Lowest level of a polyomino of 16 squares with free and hard walls

· · A B C D
E F G H · ·
I J K · · ·
L M N O · ·
P · · · · ·

In the union of these 16 unit squares, a particle has the energy ∫|∇ψ|² + ∮αψ², so that ∂ψ/∂n + αψ = 0 on the boundary. Here α = ∞ (hard, ψ = 0) along the right of D; and α = 0 (free, or Neumann) on every other wall. Bound the lowest eigenvalue λ, in the continuum. How does λ respond to a change of one wall?

Bounds are rounded outwards (lower ones down, upper ones up). Gaps come from the printed bounds.

Along a straight run of squares, the energy per unit probability is at least the lowest level of an interval with the same length and end coefficients.

direction | runs | length | α at the ends | level ≥
along x | ABCD | 4 | 0, ∞ | 0.1542
along x | EFGH, LMNO | 4 | 0, 0 | 0
along x | IJK | 3 | 0, 0 | 0
along x | P | 1 | 0, 0 | 0
along y | AGKN, EILP | 4 | 0, 0 | 0
along y | BH | 2 | 0, 0 | 0
along y | C, D, O | 1 | 0, 0 | 0
along y | FJM | 3 | 0, 0 | 0

No square's two runs are cheaper than E's, so slicing gives only λ ≥ 0.

From above, try a piecewise bilinear ψ with these corner values:

 ·  · 15 14 11  6  0
19 19 17 15 12  6  0
19 19 18 16 15  ·  ·
19 19 19 19 19  ·  ·
20 20 19 19 19  ·  ·
20 20  ·  ·  ·  ·  ·

Summed over A to P, ∫|∇ψ|² = (28 + 60 + 184 + 216 + 0 + 16 + 30 + 52 + 0 + 4 + 34 + 6 + 4 + 0 + 0 + 0)/6 = 317/3 and ∫ψ² = (8386 + 6114 + 2848 + 432 + 12996 + 11998 + 9816 + 7594 + 12996 + 12658 + 11680 + 13692 + 13342 + 12996 + 12996 + 14400)/36 = 41236/9. So λ ≤ 951/41236 ≤ 0.02307.

Hersch's method gives each shared edge its own number p, and adds p∫ψ² over that edge to the energy on one side and −p∫ψ² on the other, which changes nothing in total. Each square then separates into intervals with these Robin coefficients at their ends (α at walls), and λ is at least the lowest square's level. The table gives each interval's two coefficients and its ground state, with rounded constants and coordinates measured within the square, and adds up the exact levels, each rounded down.

square | x ends: ground state | y ends: ground state | level ≥
A | (0, 0.148): cos(0.375x) | (−0.116, 0): cosh(0.347(1−y)) | 0.1409 − 0.1207 = 0.0202
B | (−0.148, 0.486): cos(0.489x + 0.29) | (−0.204, 0): cosh(0.468(1−y)) | 0.2387 − 0.2187 = 0.0200
C | (−0.486, 0.993): sin(0.144(1−x) + 0.14) | (0, 0): 1 | 0.0208
D | (−0.993, ∞): sin(0.145(1−x)) | (0, 0): 1 | 0.0209
E | (0, 0.038): cos(0.194x) | (−0.017, 0): cosh(0.131(1−y)) | 0.0375 − 0.0171 = 0.0204
F | (−0.038, 0.107): cos(0.252x + 0.15) | (−0.042, 0): cosh(0.206(1−y)) | 0.0634 − 0.0426 = 0.0208
G | (−0.107, 0.161): cos(0.190x + 0.51) | (−0.118, 0.116): cosh(0.125(1−y) + 1.6) | 0.0361 − 0.0157 = 0.0204
H | (−0.161, 0): cosh(0.412(1−x)) | (0, 0.204): cos(0.437y) | −0.1701 + 0.1908 = 0.0207
I | (0, 0.025): cos(0.157x) | (−0.021, 0.017): cosh(0.0661(1−y) + 0.26) | 0.0247 − 0.0044 = 0.0203
J | (−0.025, 0.039): cos(0.114x + 0.22) | (−0.033, 0.042): cos(0.0871y + 0.36) | 0.0129 + 0.0075 = 0.0204
K | (−0.039, 0): cosh(0.199(1−x)) | (−0.051, 0.118): cos(0.244y + 0.21) | −0.0396 + 0.0596 = 0.0200
L | (0, 0.021): cos(0.144x) | (−0.021, 0.021): exp(−0.021y) | 0.0208 − 0.0005 = 0.0203
M | (−0.021, 0.009): cosh(0.111(1−x) + 0.082) | (0, 0.033): cos(0.181y) | −0.0123 + 0.0326 = 0.0203
N | (−0.009, −0.021): cosh(0.174x − 0.052) | (0, 0.051): cos(0.224y) | −0.0302 + 0.0501 = 0.0199
O | (0.021, 0): cos(0.144(1−x)) | (0, 0): 1 | 0.0208
P | (0, 0): 1 | (0, 0.021): cos(0.144y) | 0.0208

Hence λ ≥ 0.0199, set by N. Subdividing tightens this. Each row below uses the optimal p on its grid for the lower bound, and Rayleigh–Ritz with piecewise biquadratic functions for the upper one. Graded parts grow as 1:3:5:… from both ends.

parts per side | numbers p | functions | lower | upper | gap/upper | time
1 | 20 | 86 | 0.02049 | 0.02142 | 4.3% | 10 ms
2 equal | 104 | 300 | 0.02091 | 0.02131 | 1.9% | 20 ms
4 graded | 464 | 1112 | 0.02113 | 0.02125 | 0.56% | 50 ms
8 graded | 1952 | 4272 | 0.021204 | 0.021234 | 0.14% | 0.2 s
16 graded | 8000 | 16736 | 0.0212246 | 0.0212322 | 0.036% | 0.9 s

With a single wall changed, the same two methods give these enclosures of λ, for six of the 14 walls.

wall | α | lower | upper
bottom of P | 0 → ∞ | 0.06853 | 0.06859
bottom of CD | 0 → ∞ | 0.0432 | 0.0444
right of P | 0 → ∞ | 0.0929 | 0.0956
bottom of H | 0 → ∞ | 0.0809 | 0.0839
top of O | 0 → ∞ | 0.0909 | 0.0936
left of EILP | 0 → ∞ | 0.1861 | 0.1862